Solvable potentials from below for a cosh-type well on the line

(a) A particle on the line has H = −d²/dx² + V with V = (1/2) cosh⁴x − 20 sech²x (ħ²/2m = 1). E₀ < E₁ < … are its levels among even states. Bound the first levels from below, each by its own solvable potential, and enclose the spacing E₁ − E₀.
(b) As in (a), with V = 4 cosh⁴x − 20 sech²x.

Bounds are rounded outwards (lower ones down, upper ones up). Percentages and bounds on E₁ − E₀ come from the rounded numbers as printed.

(a) Put y = sech²x ∈ (0, 1], so that y′ = −2y tanh x, tanh²x = 1 − y and V = 1/(2y²) − 20y.

By the min–max principle, V ≥ V₀ + C everywhere puts each level at least C above the matching level of V₀. The best V₀ can differ for each n.

Level n = 0. The Pöschl–Teller potential V₀ = −5561y/256 has levels eₙ = −(67/16 − 2n)² for n < 67/32, and a continuum from 0. Since
  y²(V − V₀ − 43/20) = 1/2 − 43y²/20 + 441y³/256 = (y − 5/6)²(459/640 + 441y/256) + (1/256)(y − 1/8)² + 31/16384 ≥ 0
min–max gives E₀ ≥ −4489/256 + 43/20 = −19693/1280.

Level n = 1. The Pöschl–Teller potential V₀ = −30y has levels eₙ = −(5 − 2n)² for n < 5/2, and a continuum from 0. Since
  y²(V − V₀ − 55/8) = 1/2 − 55y²/8 + 10y³ = 10y(y − 1/2)² + (25/8)(y − 2/5)² ≥ 0
min–max gives E₁ ≥ −9 + 55/8 = −17/8.

Level n = 2. The Pöschl–Teller potential V₀ = −42y has levels eₙ = −(6 − 2n)² for n < 3, and a continuum from 0. Since
  y²(V − V₀ − 35/3) = 1/2 − 35y²/3 + 22y³ = 22y(y − 1/3)² + 3(y − 11/27)² + 1/486 ≥ 0
min–max gives E₂ ≥ −4 + 35/3 = 23/3.

Upper bounds. The eigenvalues of H on any two-dimensional subspace, its Ritz values, lie above E₀ and E₁ in turn. Take φ = sech⁴x and the orthogonal χ = (y − 8/9)φ. Matrix elements are taken as (g, Hh) = ∫(g′h′ + Vgh). Averaging over the normalized φ², ⟨yⁿ⁺¹⟩/⟨yⁿ⟩ = 2(n + 4)/(2n + 9), so ⟨1/y²⟩ = 35/24, ⟨1/y⟩ = 7/6, ⟨y⟩ = 8/9, ⟨y²⟩ = 80/99 and ⟨y³⟩ = 320/429. Then
  (φ, Hφ) = ⟨1/(2y²) + 16 − 36y⟩ = 35/48 + 16 − 32 = −733/48
  (φ, Hχ) = ⟨−4/(9y²) + 1/(2y) − 128/9 + 56y − 44y²⟩ = −35/54 + 7/12 − 128/9 + 448/9 − 320/9 = −7/108
  (χ, Hχ) = ⟨32/(81y²) − 8/(9y) + 2129/162 − 640y/9 + 1028y²/9 − 56y³⟩ = 140/243 − 28/27 + 2129/162 − 5120/81 + 82240/891 − 17920/429 = 29/69498
  ‖χ‖² = ⟨64/81 − 16y/9 + y²⟩ = 64/81 − 128/81 + 80/99 = 16/891
The Ritz values solve (E + 733/48)(E − 29/1248) = 539/2304, so E₀ ≤ −6343/832 − √((19087/2496)² + 539/2304) < −15.286 and E₁ ≤ −6343/832 + √((19087/2496)² + 539/2304) < 0.039.

So −15.386 ≤ E₀ ≤ −15.286 and −2.125 ≤ E₁ ≤ 0.039, which gives 13.161 ≤ E₁ − E₀ ≤ 15.425. Numerically (not certified) the levels are −15.2960, −0.4800 and 14.2820, so the lower bounds −15.386, −2.125 and 7.666 miss by 0.61%, 11% and 45% of the first spacing.

(b) Put y = sech²x ∈ (0, 1], so that y′ = −2y tanh x, tanh²x = 1 − y and V = 4/y² − 20y.

Level n = 0. The Pöschl–Teller potential V₀ = −30y has levels eₙ = −(5 − 2n)² for n < 5/2, and a continuum from 0. Since
  y²(V − V₀ − 167/12) = 4 − 167y²/12 + 10y³ = 10y(y − 11/12)² + (53/12)(y − 605/636)² + 311/91584 ≥ 0
min–max gives E₀ ≥ −25 + 167/12 = −133/12.

Level n = 1. The Pöschl–Teller potential V₀ = −56y has levels eₙ = −(7 − 2n)² for n < 7/2, and a continuum from 0. Since
  y²(V − V₀ − 98/3) = 4 − 98y²/3 + 36y³ = (y − 3/5)²(134/15 + 36y) + (8/5)(y − 7/10)² ≥ 0
min–max gives E₁ ≥ −25 + 98/3 = 23/3.

Level n = 2. The Pöschl–Teller potential V₀ = −90y has levels eₙ = −(9 − 2n)² for n < 9/2, and a continuum from 0. Since
  y²(V − V₀ − 203/4) = 4 − 203y²/4 + 70y³ = (y − 1/2)²(7 + 70y) + (49/4)(y − 3/7)² ≥ 0
min–max gives E₂ ≥ −25 + 203/4 = 103/4.

Upper bounds. Take φ = sech⁶x and the orthogonal χ = (y − 12/13)φ. Averaging over the normalized φ², ⟨yⁿ⁺¹⟩/⟨yⁿ⟩ = 2(n + 6)/(2n + 13), so ⟨1/y²⟩ = 99/80, ⟨1/y⟩ = 11/10, ⟨y⟩ = 12/13, ⟨y²⟩ = 56/65 and ⟨y³⟩ = 896/1105. Then
  (φ, Hφ) = ⟨4/y² + 36 − 56y⟩ = 99/20 + 36 − 672/13 = −2793/260
  (φ, Hχ) = ⟨−48/(13y²) + 4/y − 432/13 + 1296y/13 − 68y²⟩ = −297/65 + 22/5 − 432/13 + 15552/169 − 3808/65 = 33/845
  (χ, Hχ) = ⟨576/(169y²) − 96/(13y) + 5860/169 − 23040y/169 + 2464y²/13 − 84y³⟩ = 3564/845 − 528/65 + 5860/169 − 276480/2197 + 137984/845 − 75264/1105 = 20048/186745
  ‖χ‖² = ⟨144/169 − 24y/13 + y²⟩ = 144/169 − 288/169 + 56/65 = 8/845
The Ritz values solve (E + 2793/260)(E − 2506/221) = 1089/6760, so E₀ ≤ 203/680 − √((97601/8840)² + 1089/6760) < −10.74 and E₁ ≤ 203/680 + √((97601/8840)² + 1089/6760) < 11.35.

So −11.09 ≤ E₀ ≤ −10.74 and 7.66 ≤ E₁ ≤ 11.35, which gives 18.40 ≤ E₁ − E₀ ≤ 22.44. Numerically (not certified) the levels are −10.770, 10.770 and 35.633, so the lower bounds −11.09, 7.66 and 25.75 miss by 1.5%, 14% and 46% of the first spacing.